Weighted clusters for the spin-1/2 Heisenberg model in a field on a modulated honeycomb lattice, J = (0.2, 1, 0.2, 0.8), h = 0.3

Spins 1/2 sit on an infinite honeycomb lattice with a periodic pattern of couplings. Its 2D cell has eight sites (A, B1 to B3, C1 to C3, D), and C2(1,−1) is C2 shifted by (1,−1) cells. Each cell's twelve bonds form four classes of equivalent bonds:
class 1, J₁ = 0.2: A–B1, A–B2, A–B3 (making three-arm stars)
class 2, J₂ = 1: B1–C1, B2–C2(1,−1), B3–C3 (making dimers)
class 3, J₃ = 0.2: C1–D(0,−1), C2–D, C3–D (making three-arm stars)
class 4, J₄ = 0.8: B1–C2, B2–C3(0,−1), B3–C1(1,0) (making dimers)
At these couplings classes 1 and 3 are also equivalent to each other, but only symmetries that keep each class are used.
H = Σ J Sᵢ·Sⱼ − h Σ Sᶻᵢ counts each bond once, with h = 0.3 and ħ = 1. Bound the ground-state energy per site, e.

Bounds are rounded outwards (lower ones down, upper ones up), and the levels in the term-by-term sum down. Gaps and percentages come from the printed numbers.

Let c₁, c₂, c₃, c₄ be the means of ⟨S·S⟩ over each class and m(A), m(B), m(C), m(D) those of ⟨Sᶻ⟩ over each letter's sites. Then e = 0.075 c₁ + 0.375 c₂ + 0.075 c₃ + 0.3 c₄ − 0.0375 m(A) − 0.1125 m(B) − 0.1125 m(C) − 0.0375 m(D). Let each bond take the field 0.5 |J| from an A site, 0.15 |J| from a B site, 0.15 |J| from a C site and 0.5 |J| from a D site. One bond splits by its total Sᶻ, with levels −0.05 ± √0.011225, −0.015, 0.115 in classes 1 and 3; −0.75, 0.25, 0.1, 0.4 in class 2; −0.6, 0.2, 0.08, 0.32 in class 4. Term by term, e ≥ −(3/4) × 0.156 − (3/8) × 0.75 − (3/8) × 0.6 > −0.6233.

Any state bounds e from above. These repeat a unit along the given cell vectors, perhaps with commuting or disjoint gates on top, so that interval arithmetic can evaluate them on the infinite lattice.
optimized unit | repeated by | e ≤
eight unentangled spins | (1,0) (0,1) | −0.2271
eight spins with 12 commuting gates exp(−iθSᶻSᶻ), one a bond, in local axes | (1,0) (0,1) | −0.3304
one 16-site cluster | (1,0) (1,−2) | −0.3596
one 16-site cluster joined by four 4-site gates | (1,0) (1,−2) | −0.3611

For Anderson's cluster bound, spread one cell's total couplings, 0.6 for c₁, 3 for c₂, 0.6 for c₃, 2.4 for c₄, −0.3 for m(A), −0.9 for m(B), −0.9 for m(C) and −0.3 for m(D), over the matching terms in a cluster, to make an operator W. Averaged over its symmetry copies, ⟨W⟩ = 8e in the ground state, so e ≥ λ/8 for its lowest eigenvalue λ. The weights can be tuned, and other terms added with weights that cancel over equivalent places, since neither changes that average. These are five of 38 clusters tried with tuned weights, each the best trade-off of bound and simplicity in its size range, except IV, picked as a weaker contrast:
I, a class-2 bond with its four neighbours and one further site: B1, C1, C2, D(0,−1), A, B3(−1,0), B2(−1,1)
II, a class-4 bond with its four neighbours and three further sites: B1, C2, A, C1, B2(−1,1), D, B3(−1,0), C3(−1,0), D(0,−1)
III, a hexagon with its six neighbours: B1, C1, B3(−1,0), C3(−1,0), B2(−1,1), C2, D, D(−1,0), D(0,−1), A, A(−1,0), A(−1,1)
IV, a class-2 bond with its four neighbours and six further sites: B1, C1, C2, D(0,−1), A, B3(−1,0), B2, C3(0,−1), C3(−1,0), B2(−1,1), A(−1,0), D
V, a class-2 bond with its four neighbours and seven further sites: B1, C1, C2, D(0,−1), A, B3(−1,0), B2, C3(0,−1), C3(−1,0), B2(−1,1), A(−1,0), C2(0,−1), D

The table has certified lower bounds on e, with the number of free weights in brackets. The gap is from a row's best bound to the best trial state's energy, relative to that energy's magnitude, 0.3611.
cluster | sites | bonds by class | equal weights | tuned weights | added pair terms | added three-site terms | gap | seconds
I | 7 | 1+2+1+2 | −0.3904 | −0.3688 (5) | −0.3681 (15) | −0.3674 (29) | 1.7% | 0.4
II | 9 | 1+3+2+3 | −0.3690 | −0.3659 (10) | −0.3652 (44) | −0.3651 (156) | 1.1% | 5
III | 12 | 3+3+3+3 | −0.3628 | none free | −0.3627 (2) | none free | 0.44% | 2
IV | 12 | 3+3+3+4 | −0.3996 | −0.3639 (17) | −0.3633 (75) | not run | 0.61% | 14
V | 13 | 3+3+4+4 | −0.4050 | −0.3638 (19) | not run | not run | 0.75% | 9
The 12 sites of III beat the 13 of V by 0.0011.

Number the sites of III from 1 to 12. Equal weights put 0.2 for c₁ on 1–10, 3–11, 5–12; 1 for c₂ on 1–2, 3–4, 5–6; 0.2 for c₃ on 2–9, 4–8, 6–7; 0.8 for c₄ on 1–6, 2–3, 4–5; −0.1 for m(A) on 10, 11, 12; −0.3 for m(B) on 1, 3, 5; −0.3 for m(C) on 2, 4, 6; −0.1 for m(D) on 7, 8, 9. For total Sᶻ = 1, 2, 3, 4, 5, W's lowest levels are −2.7845, −2.8520, −2.9016, −2.4250, −1.1562, and no other sector goes below the least of them. Interval Cholesky factorization proves W ≥ −2.9017, so e ≥ −0.3628.

The best lower bound is the table's entry for III with added pair terms, whose certificate isn't printed. So −0.3627 ≤ e ≤ −0.3611. Diagonalizing 16 sites with periods (1,0) (1,−2) gives an uncertified −0.3631, which the lower bound rules out for the infinite lattice.

Reusing cluster III, without added terms, at other values of h gives these bounds, beside some of its uncertified means:
h | e ≥ | m(A) | m(B) | m(C) | m(D)
0.1 | −0.3391 | 0.33 | 0.005 | 0.005 | 0.33
0.5 | −0.3891 | 0.48 | 0.02 | 0.02 | 0.48
0.7 | −0.4163 | 0.47 | 0.03 | 0.03 | 0.47
1.1 | −0.5043 | 0.50 | 0.17 | 0.17 | 0.50
Used as a trial state at another h, the original ground state has energy e + (−0.125 m(A) − 0.375 m(B) − 0.375 m(C) − 0.125 m(D))(h − 0.3), which can't be below that row's bound. Since e ≤ −0.3611, h = 0.7 gives 0.125 m(A) + 0.375 m(B) + 0.375 m(C) + 0.125 m(D) ≤ (−0.4163 + 0.3611)/(−0.4) ≤ 0.138 and h = 0.1 gives 0.125 m(A) + 0.375 m(B) + 0.375 m(C) + 0.125 m(D) ≥ (−0.3391 + 0.3611)/0.2 ≥ 0.110.